Free energy of a mixed-spin Heisenberg cluster of seven sites

Quantum spins a, c of size 1/2 and b, d, e, f, g of size 1 have H = ΣJ S·S′ = a·b + a·e + a·f + b·c + c·d + c·f + 2 (a·c + b·g + d·e). With ħ and Boltzmann's constant 1, bound F = −T ln Z at T = 2.

Bounds are rounded outwards (lower ones down, upper ones up), and the gaps between them come from the printed numbers.

There are 2² × 3⁵ = 972 states. With X = S(S + 1) = 3/4 and 2, the means mₙ of Hⁿ over them are m₁ = 0, m₂ = ΣJ²XX′/3 = (6×(3/4)×2 + 4×(3/4)² + 2×4×2²)/3 = 173/12 and, with two triangles, abc and acf, m₃ = (2/3)ΣΠ(JX) − ΣJ³XX′/6 = (2/3)(2×9/4) − (155/2)/6 = −119/12. Exact integer traces give the next ones as 24979/48, −38255/36, 15401339/576, −57360779/576.

Adding angular momenta, a·(b + e + f) ≥ −2, 2 a·c ≥ −3/2, c·(b + d + f) ≥ −2, 2 b·g ≥ −4 and 2 d·e ≥ −4, so H ≥ −27/2. Parallel spins give the ceiling 15/2.

Z/972 is the mean over the spectrum of φ(x) = exp(−(1/2)x), whose derivatives alternate in sign. A Gauss, Radau or Lobatto rule replaces the spectrum by a few weighted nodes with the same first K moments. It fixes none, one or both of those two ends as nodes, and the others are the roots of an orthogonal polynomial. By Hermite's remainder it overestimates Z if it has a node at −27/2, and otherwise underestimates it.
K = 2: Radau gives (173/2360) φ(−27/2) + 0.9267 φ(173/162) ≈ 62.61 + 0.54, so F ≥ −22.050.
   Radau gives (675/848) φ(−173/90) + (173/848) φ(15/2) ≈ 2.081 + 0.005, so F ≤ −15.229.
K = 3: Lobatto gives 0.029444 φ(−27/2) + 0.82101 φ(−0.8820) + 0.14955 φ(15/2) ≈ 25.147 + 1.276 + 0.004, so F ≥ −20.308.
   Gauss, from the roots of 2076x² + 1428x − 29929, gives 0.45489 φ(−4.1564) + 0.5451 φ(3.469) ≈ 3.6346 + 0.0962, so F ≤ −16.391.
K = 4: Radau, from the roots of 329144x² − 367942x − 4110455, gives 0.0104318 φ(−27/2) + 0.55240 φ(−3.0189) + 0.4372 φ(4.137) ≈ 8.9094 + 2.4992 + 0.0553, so F ≥ −18.638.
   Radau, from the roots of 48778x² + 198649x − 385864, gives 0.27880 φ(−5.5086) + 0.6387 φ(1.436) + 0.08248 φ(15/2) ≈ 4.380 + 0.312 + 0.002, so F ≤ −16.851.
K = 5: Lobatto, from the roots of x² + 2.3441x − 9.4350, gives 0.004549 φ(−27/2) + 0.36613 φ(−4.4597) + 0.5619 φ(2.116) + 0.06739 φ(15/2) ≈ 3.885 + 3.404 + 0.195 + 0.002, so F ≥ −17.785.
   Gauss, from the roots of x³ + 1.8373x² − 34.833x − 16.571, gives 0.16022 φ(−6.6803) + 0.5866 φ(−0.4671) + 0.2532 φ(5.310) ≈ 4.522 + 0.741 + 0.018, so F ≤ −17.086.
K = 6: Radau, from the roots of x³ − 0.27924x² − 32.467x + 9.8610, gives 0.0019783 φ(−27/2) + 0.22796 φ(−5.7096) + 0.5667 φ(0.3038) + 0.2034 φ(5.685) ≈ 1.690 + 3.960 + 0.487 + 0.012, so F ≥ −17.392.
   Radau, from the roots of x³ + 6.0764x² − 17.569x − 50.105, gives 0.097274 φ(−7.5262) + 0.4731 φ(−1.955) + 0.3822 φ(3.405) + 0.04740 φ(15/2) ≈ 4.191 + 1.257 + 0.070 + 0.001, so F ≤ −17.175.

Twenty traces took 0.3 s. Gaps are relative to −T ln 972 − F, which is 3.46 at the last row's midpoint, and K = 11 is skipped.
K | F ≥ | F ≤ | gap
6 | −17.392 | −17.175 | 6.3%
7 | −17.264 | −17.205 | 1.7%
8 | −17.229 | −17.214 | 0.43%
9 | −17.2204 | −17.2171 | 0.095%
10 | −17.21838 | −17.21773 | 0.019%
12 | −17.217905 | −17.217883 | 0.00064%
13 | −17.2178903 | −17.2178872 | 9.0×10⁻⁵%
For the lower bound at K = 6, the bond-by-bond floor −31/2 gives −17.500, and the floor −10.21 from a certified diagonalization gives −17.272.

The susceptibility has χT = tr M²e^(−H/T)/Z, with M = ΣSᶻ. The same rules bound that trace, on the spectrum weighted by M², and it is divided by the opposite bound on Z. The mean of M² over all states is ΣX/3 = 23/6, that of M²H is (2/9)ΣJXX′ = 209/36, and higher powers of H give 4249/72, 3081/16, 1811483/864, 14009827/1728. With K = 12:
T | F ≥ | F ≤ | χT ≥ | χT ≤
8 | −55.953 | −55.952 | 3.143 | 3.144
4 | −29.349 | −29.348 | 2.549 | 2.550
2 | −17.218 | −17.217 | 1.710 | 1.711
1 | −12.52 | −12.50 | 0.96 | 1.00
1/2 | −11.66 | −10.95 | 0.12 | 4.32